Barta's bound for the XXZ model on a strip of 5 edge-sharing triangles

For 7 spins 1/2, H = Σ (−SᵢˣSⱼˣ − SᵢʸSⱼʸ + SᵢᶻSⱼᶻ) over 11 bonds: 1–2, 1–3, 2–3, 2–4, 3–4, 3–5, 4–5, 4–6, 5–6, 5–7, 6–7. Bound the lowest energy E with total Sᶻ = 1/2, and the step from E to the lowest energy with Sᶻ = 3/2.

Bounds are rounded outwards (lower ones down, upper ones up) unless marked “about”. Errors and the step's range come from the printed bounds.

Every exchange element is −1/2, though the graph has odd loops, so E ≥ min Hψ/ψ for any ψ > 0 on the 35 configurations with 3 spins down. If a counts antiparallel bonds, ψ = 1 has Hψ/ψ = 2.75 − a. As a is at most 8 and averages 11×2×3×4/(7×6) = 44/7, −5.25 ≤ E ≤ −3.535.

Take ψ = tᵃ with t = 1.25. Exchanging an antiparallel bond's spins adds −½t^(the change in a) to the diagonal energy. The worst configuration at each a:
a | configurations | down spins of the worst | Hψ/ψ
8 | 5 | {1,4,5} | −1.25 − ½(1 + 4t⁻¹ + 3t⁻²) ≥ −4.310
7 | 12 | {1,4,6} | −0.75 − ½(2t + 3 + 2t⁻¹) ≥ −4.300
6 | 10 | {3,4,5} | −0.25 − ½(2t² + 4t) ≥ −4.313
5 | 6 | {1,2,7} | 0.25 − ½(t³ + 2t² + 2t) ≥ −3.540
3 | 2 | {1,2,3} | 1.25 − ½(t⁴ + t³ + t²) ≥ −1.729
So E ≥ −4.313. Raising t worsens the row a = 6, and lowering it a = 8. Numerically, those values of a hold 18% and 33% of the true state's weight.

For comparison, H is half the sum of the stars of 2, 3 and 4 bonds around every site, with the minima −(2 + 2)/4, −(3 + 2)/4 and −(4 + 2)/4, so E ≥ ½(−2×1 − 2×1.25 − 3×1.5) = −4.5.

The eigenvector certifies −4.01654 ≤ E ≤ −4.01653. Barta's and Rayleigh's bounds, each optimized, with parameters counted after symmetry and errors relative to that upper end:
  tᵃ (1 parameter): −4.311 (7.3%) and −3.967 (1.2%)
  a factor per bond and site (9 parameters): −4.074 (1.4%) and −4.0153 (0.031%)
  + pairs at distance 2 (11 parameters): −4.053 (0.91%) and −4.01554 (0.025%)
  + all pairs (11 parameters): −4.053 (0.91%) and −4.01554 (0.025%)
Rayleigh's best t is about 1.386, and at its unrounded value Barta's bound is about −4.9.

With 2 spins down, such functions give [−2.96687, −2.96686]. So by them alone the step lies between −2.96687 + 4.01554 = 1.04867 and −2.96686 + 4.053 = 1.08614. That sector's eigenvector certifies [−2.96687, −2.96686], and the two eigenvectors narrow the difference to [1.04966, 1.04968].